Linear H₄³⁺ along a magnetic field of 2.4e10 T

Nuclei of charges 1, 1, 1 and 1 are fixed on the z axis at −0.135, −0.045, 0.045 and 0.135, at distances r₁, r₂, r₃ and r₄ from the electron. In atomic units the nonrelativistic electron has H = ½(p + A)² − 50000 − 1/r₁ − 1/r₂ − 1/r₃ − 1/r₄, with A = 50000(−y, x, 0), so B = 100000, and the lowest Landau level is at 0. In the 3D continuum, enclose E, the lowest level with L_z = −2.

Bounds, including those on constants and percentages, are rounded outwards (lower ones down, upper ones up), as are the least and greatest depths. Gaps and percentages come from the printed numbers.

A share 0.0034 of p²/2 holds the united charge's level n = 3 at −(8/9)/0.0034, and lowers the Landau level by 150000(1 − √0.9966) ≈ 255, so E ≥ −517.

The Landau level n costs 100000n. Let Vₙ(z) be the attraction's element between levels 0 and n. A unit charge at the origin has V₀ = √50000·[(3 − 4ζ² + 4ζ⁴)g + 6ζ − 4ζ³]/8, with ζ = √50000·|z| and g = √π exp(ζ²) erfc ζ. That peaks at (3/8)√(50000π) ≤ 148.7, where (Vₙ/V₀)² = 1/12, 3/128 and 5/512 for n = 1, 2, 3, and falls as 1/|z| − 0.00003/|z|³. On n ≥ 1, a computed matrix norm gives 1/r ≤ 0.53n√B, so the attraction uses at most 4·0.53/√100000 ≤ 0.0068 of those levels' cost. Completing the square on them puts E between the lowest levels of the 1D wells V₀ (of all the nuclei) and
  W = V₀ + Y/0.9932,  Y = Σ Vₙχₙ over all n ≥ 1.
Freezing z gives χₙ = Vₙ/(100000n), and Schur's test allows the smoothed χₙ = (100000n + ½p_z²)⁻¹Vₙ. The table's Y is summed from unrounded Vₙ.
z | axial attraction | V₀ | V₁ | V₂ | frozen Y | smoothed Y
0 | 59.3 | 58.6 | 0.373 | 0.0071 | 1.4e-6 | 1.4e-6
0.045 | ∞ | 176 | 43.0 | 23 | 0.022 | 0.018
0.09 | 56.3 | 55.6 | 0.367 | 0.0071 | 1.4e-6 | 1.4e-6
0.135 | ∞ | 169 | 42.9 | 23 | 0.022 | 0.018
0.137 | 520 | 160 | 36.3 | 17 | 0.015 | 0.014
0.139 | 270 | 143 | 25.6 | 10 | 0.0071 | 0.0072
0.143 | 144 | 111 | 11.4 | 2.9 | 0.0014 | 0.0016
0.151 | 80.5 | 74.5 | 2.90 | 0.33 | 8.5e-5 | 9.9e-5
0.175 | 40.5 | 40.0 | 0.262 | 0.0062 | 6.9e-7 | 7.1e-7
0.295 | 15.5 | 15.5 | 0.00597 | 7.9e-6 | 3.6e-10 | 3.6e-10

The nodes of u″ = −q²u, q² = 2(depth + ε), count the levels below ε. Take ε = −90.9 with the frozen W's greatest depth in each step, and ε = −51.3 with V₀'s least. Start from u′(0) = 0, by symmetry, and carry q and u′/u unrounded.
z | greatest | q | final u′/u | least | q | final u′/u
0 to 0.026 | 78.4 | 5.00i | 0.646 | 58.5 | 3.79 | −0.376
0.026 to 0.037 | 121 | 7.76 | −0.0173 | 78.2 | 7.33 | −0.973
0.037 to 0.045 | 177 | 13.1 | −1.40 | 120 | 11.7 | −2.09
0.045 to 0.053 | 177 | 13.1 | −2.81 | 119 | 11.6 | −3.23
0.053 to 0.07 | 120 | 7.63 | −4.00 | 67 | 5.60 | −3.99
0.07 to 0.1 | 67.1 | 6.90i | −2.94 | 55.5 | 2.90 | −4.82
0.1 to 0.12 | 82.9 | 4.00i | −2.79 | 57 | 3.38 | −5.58
0.12 to 0.134 | 167 | 12.3 | −5.14 | 82.6 | 7.91 | −7.02
0.134 to 0.15 | 169 | 12.5 | −8.37 | 77.5 | 7.24 | −8.86
0.15 to 0.17 | 77.8 | 5.12i | −9.42 | 43.7 | 3.90i | −10.4
Beyond 0.17 the depths 43.9 and 0 add a node if u′/u < −9.70 and −10.1. With 0 and 1 nodes in z > 0, −90.9 ≤ E ≤ −51.3.

With fine steps, and χ₁ to χ_N smoothed and used in the trial f(z)(|0⟩ + Σχₙ|n⟩):
N | lower | upper | gap/binding | seconds
0 | −68.6424 | −68.6367 | 0.0083% | 1
1 | −68.6423 | −68.6380 | 0.0063% | 1
3 | −68.6423 | −68.6383 | 0.0058% | 1
10 | −68.6423 | −68.6383 | 0.0058% | 1
Relative gaps use the electron's binding energy at the best upper bound, 68.6383, or about 1870 eV. The adiabatic approximation, which keeps V₀ alone, has its level between −68.6407 and −68.6367. So the fine steps account for a gap of at most 0.0059%, and that approximation misses at most 0.0082% of the binding. The binding energy is overstated 7.5 times by the shared kinetic energy.

The adiabatic state has ⟨V₀⟩ ≈ 80.1 and √⟨z²⟩ ≈ 0.107 (uncertified), and rms distance from the axis √(6/100000) ≈ 0.00775.

At spacing R the nuclei repel with (13/3)/R:
R | E from | to | total from | to
0.0225 | −114.711 | −114.704 | 77.881 | 77.889
0.045 | −93.902 | −93.896 | 2.394 | 2.401
0.0675 | −79.184 | −79.178 | −14.987 | −14.980
0.09 | −68.643 | −68.638 | −20.495 | −20.489
0.135 | −54.741 | −54.737 | −22.643 | −22.638
0.18 | −46.042 | −46.038 | −21.968 | −21.963
0.36 | −30.137 | −30.135 | −18.100 | −18.097
So among equal spacings the total has a local minimum between R = 0.09 and 0.18. A lone H with L_z = −2 has its lowest level between −17.103 and −17.101, so at R = 0.135 the ion lies at least 5.53 below that and distant bare nuclei. The loss of a single nucleus isn't tested.